A one-dimensional cluster A₃B with contact forces

The real line holds three bosons A of mass 1 and a fixed centre B. H = Σpᵢ²/2mᵢ + Σgᵢⱼδ(xᵢ − xⱼ) over six pairs (ħ = 1), where g(AA) = −3 and g(AB) = −1. Is A₃B stable, and where is the bottom E of its spectrum?

Decimal bounds, including those on the margin of stability, are rounded outwards (lower ones down, upper ones up). Percentages come from the printed bounds.

A pair of reduced mass μ has the cusp exp(−κ|x|), with κ = −μg: κ(AA) = 3 × 1/2 = 3/2 and κ(AB) = 1 × 1 = 1. So A₂ is bound at −½ × 3/2 × 3 = −9/4 and AB is bound at −½ × 1 × 1 = −1/2.

Share each particle's kinetic energy equally among its attractive pairs (three for A), which then have reduced masses μ(AA) = 3/2 and μ(AB) = 3. That gives E ≥ −Σμg²/2 = −99/4 = −24.7500.

Barta: E is at least the least Hψ/ψ of any positive ψ. The product ψ of the six cusps cancels every δ, and decays in each gap at the rate a = Σκ of the pairs spanning it. With vᵢ = −∂ᵢ ln ψ/mᵢ, the two orderings up to reflection have
ordering | a | v | Hψ/ψ = −Σ½mv² | probability
AAAB | 4, 5, 3 | −4, −1, 2, 0 | −8 − 1/2 − 2 = −21/2 | 4/7
AABA | 4, 5, 4 | −4, −1, 0, 4 | −8 − 1/2 − 8 = −33/2 | 3/7
The least value, in AABA, proves E ≥ −33/2 = −16.5000. The probabilities go as 1/Πa, and averaging gives E ≤ −183/14 ≤ −13.0714.

The v need not be a gradient. Squaring ∂ᵢ + mᵢvᵢ proves E ≥ −max Σ½mv² whenever the separation speeds of two neighbours, before and after their exchange, add up to at least −2g: 6 for AA and 2 for AB. The centre B keeps v = 0. The optimum rounds to this, with v reversed and negated in mirror images.
ordering | v | Σ½mv²
AAAB | −4.77, −1.77, 1.23, 0 | 13.69935
AABA | −4, −1, 0, 3.23 | 13.71645
In AABA, for instance, AA has 2 × 3 = 6, AB has 1 + 1 = 2 with ABAA and BA has 3.23 − 1.23 = 2 with AAAB. Hence E ≥ −13.71645.

For an upper bound, let the rate in a gap depend freely on the two groups that it separates: a = 4 for A–A₂B, 4.1 for B–A₃ and 5.4 for A₂–AB.
ordering | probability | v | Σ½mv² | contacts Σga
AAAB | 0.4938 | −4, −1.4, 1.3, 0 | 9.825 | −12 − 16.2 − 4.1 = −32.3
AABA | 0.5062 | −4, −1.4, 0, 4 | 16.98 | −12 − 5.4 − 4 = −21.4
The unrounded entries give E ≤ −13.3360, and sums of 3, 8 and 24 such functions, with identical particles told apart and then symmetrized, give −13.4571, −13.5227 and −13.5525 (1.1 s).

Against E ≤ −13.5525, relative gaps are 83% for shared kinetic energy, 22% for Barta and 1.2% for the unrounded v, whose bound is −13.7100 (7 ms). Uncertified, the optimum's multipliers (and the trial state) give probability 0.622 (0.573) to AABA and 0.378 (0.427) to AAAB, while ⟨δ⟩ is 2.25 (2.24) for AA and 2.38 (2.32) for AB.

The same bound on the fragments gives thresholds of −9 for B + A₃, at least −4.2909 for A + A₂B and −11/4 for A₂ + AB. So A₃B is stable, by at least 4.5525 and at most 4.7100, against B + A₃.